The first gap of a non-separable two-dimensional optical lattice, without searching the zone

An atom in the infinite continuum has H = −(∂x² + 1.5∂y²) + V, of period 2π in each coordinate, with

V = −0.6 C₁ − C₂ + 0.1 C₃ − 0.2 C₄
C₁ = cos x
C₂ = cos y
C₃ = cos x cos y
C₄ = cos x cos 2y

All quantities are dimensionless, and Eₙ(k) is the nth Bloch level. Bound Δ = min E₂(k) − max E₁(k).

Bounds are rounded outwards (lower ones down, upper ones up). Percentages and bounds on Δ come from the printed numbers.

First compare with separable potentials. For factors in [−1, 1], a product falls short of 1 by at most the sum of their shortfalls, and is at most the mean of their squares. Both bounds are exact at the origin:

−1 + cos x + cos y ≤ C₃ ≤ 1/2 + (1/4) cos 2x + (1/4) cos 2y
−1 + cos x + cos 2y ≤ C₄ ≤ 1/2 + (1/4) cos 2x + (1/4) cos 4y
V ≥ V₋ = −0.2 − 0.5 cos x − 0.05 cos 2x − 0.9 cos y − 0.05 cos 4y
V ≤ V₊ = 0.25 − 0.8 cos x + 0.025 cos 2x − cos y − 0.175 cos 2y

Their bands are sums of one-dimensional bands, whose edges are periodic or antiperiodic levels. Leaving out the constants:

axis | V₋: band 1 starts above | V₋: band 2 starts above | V₊: band 1 ends below
x | −0.118 | 0.470 | −0.211
y | −0.238 | 0.747 | −0.223

So E₁ ≤ 0.25 − 0.211 − 0.223 = −0.184 and, exciting along x, E₂ ≥ −0.2 + 0.47 − 0.238 = 0.032. That proves Δ ≥ 0.216.

Next put walls at x, y = ±π. Every Bloch state is allowed by free (Neumann) walls, and every state within hard (Dirichlet) walls obeys any Bloch condition. So at all k, E₂ is at least the second free level N₂, and E₁ at most the first hard level D₁. The box's states separate by parity. Term by term V ≥ −(0.6×1 + 1×1 + 0.1×1 + 0.2×1) = −1.9, and subdividing the cell proves V ≥ v = −1.71.

The factor cosⁿ(x/2) vanishes on the walls, and has ⟨−∂x²⟩ = n²/(8n − 4) and ⟨cos hx⟩ = n!²/[(n − h)!(n + h)!]. The product with n = 2 and 2 has kinetic energy 1/3 + 1/2, and ⟨C₁⟩ = 2/3, ⟨C₂⟩ = 2/3, ⟨C₃⟩ = 4/9 and ⟨C₄⟩ = 1/9. So D₁ ≤ −0.211, which with the bound from V₋ gives Δ ≥ 0.243.

N₂ is the least of the second all-even free level and the other parities' lowest ones. To see how one is bounded, take the lowest that is odd only in x.

function | kinetic energy t | mean square
f₁ = sin(x/2) | 0.25 | 1/2
f₂ = sin(x/2) cos y | 1.75 | 1/4
f₃ = sin(3x/2) | 2.25 | 1/2
f₄ = sin(3x/2) cos y | 3.75 | 1/4
f₅ = sin(x/2) cos 2y | 6.25 | 1/4
f₆ = sin(3x/2) cos 2y | 8.25 | 1/4
f₇ = sin(x/2) cos 3y | 13.75 | 1/4
f₈ = sin(3x/2) cos 3y | 15.75 | 1/4

C₁f₁ = −(1/2) f₁ + (1/2) f₃
C₂f₁ = f₂
C₃f₁ = −(1/2) f₂ + (1/2) f₄
C₄f₁ = −(1/2) f₅ + (1/2) f₆
Vf₁ = 0.3 f₁ − 1.05 f₂ − 0.3 f₃ + 0.05 f₄ + 0.1 f₅ − 0.1 f₆
C₁f₂ = −(1/2) f₂ + (1/2) f₄
C₂f₂ = (1/2) f₁ + (1/2) f₅
C₃f₂ = −(1/4) f₁ + (1/4) f₃ − (1/4) f₅ + (1/4) f₆
C₄f₂ = −(1/4) f₂ + (1/4) f₄ − (1/4) f₇ + (1/4) f₈
Vf₂ = −0.525 f₁ + 0.35 f₂ + 0.025 f₃ − 0.35 f₄ − 0.525 f₅ + 0.025 f₆ + 0.05 f₇ − 0.05 f₈

Orthogonal to f₁ and f₂, H ≥ t + v ≥ 2.25 − 1.71 = 0.54. So E = 0.08 is a lower bound if the Schur complement of H − E on f₁ and f₂ is nonnegative. Each other function lowers that by at most the product of its couplings over t + v − E, which leaves 1/2 × [[a, b], [b, c]], with
a = 0.47 − 0.09/0.46 − 0.00125/1.96 − 0.005/4.46 − 0.005/6.46 ≥ 0.271
c = 1.01 − 0.000625/0.46 − 0.06125/1.96 − 0.1378125/4.46 − 0.0003125/6.46 − 0.00125/11.96 − 0.00125/13.96 ≥ 0.946
|b| = |−0.525 + 0.0075/0.46 + 0.00875/1.96 + 0.02625/4.46 + 0.00125/6.46| ≤ 0.499
As a > 0 and ac ≥ b², this level is at least 0.08. That is above the 0.032 from V₋.

In large bases of sines and cosines, Ritz's method and a Schur complement, with V ≥ −1.71 on the omitted functions, give:

walls | first function | its energy | lowest level | second level
free | 1 | 0 | [−0.433, −0.432] | [0.829, 0.830]
free | sin(y/2) | 0.875 | [0.618, 0.619] | –
free | sin(x/2) | 0.55 | [0.20198, 0.20199] | –
free | sin(x/2) sin(y/2) | 1.45 | [1.271, 1.272] | –
hard | cos(x/2) cos(y/2) | −0.15 | [−0.26433, −0.26432] | –

So N₂ ≥ 0.20198, from the sin(x/2) level, D₁ ≤ −0.26432, and Δ ≥ 0.46630. Conversely, E₂ ≤ 0.20199 at k = (1/2, 0) and E₁ ≥ −0.26433 at (1/2, 1/2), so Δ ≤ 0.46632. Reflected in the walls, a box's states are Bloch states, and here the walls lose nothing within the precision. Smaller bases, with at least one function for each level, fall short of that upper bound on Δ as follows.

kinetic energy up to | free functions | N₂ ≥ | D₁ ≤ | Δ ≥ | relative shortfall | time
1 | 5 | −0.53 | −0.14 | −0.39 | 184% | 55 ms
2.5 | 10 | 0.18 | −0.14 | 0.32 | 31% | 58 ms
5 | 17 | 0.2003 | −0.2594 | 0.4597 | 1.4% | 36 ms
10 | 33 | 0.20198 | −0.26399 | 0.46597 | 0.075% | 54 ms
20 | 60 | 0.20198 | −0.26431 | 0.46629 | 0.0064% | 59 ms

Moving one pair of walls to 0 and 2π gives N₂ ≥ −0.359 and D₁ ≤ 0.292 for x; N₂ ≥ −0.34 and D₁ ≤ 0.689 for y. Each of these fails to separate the bands.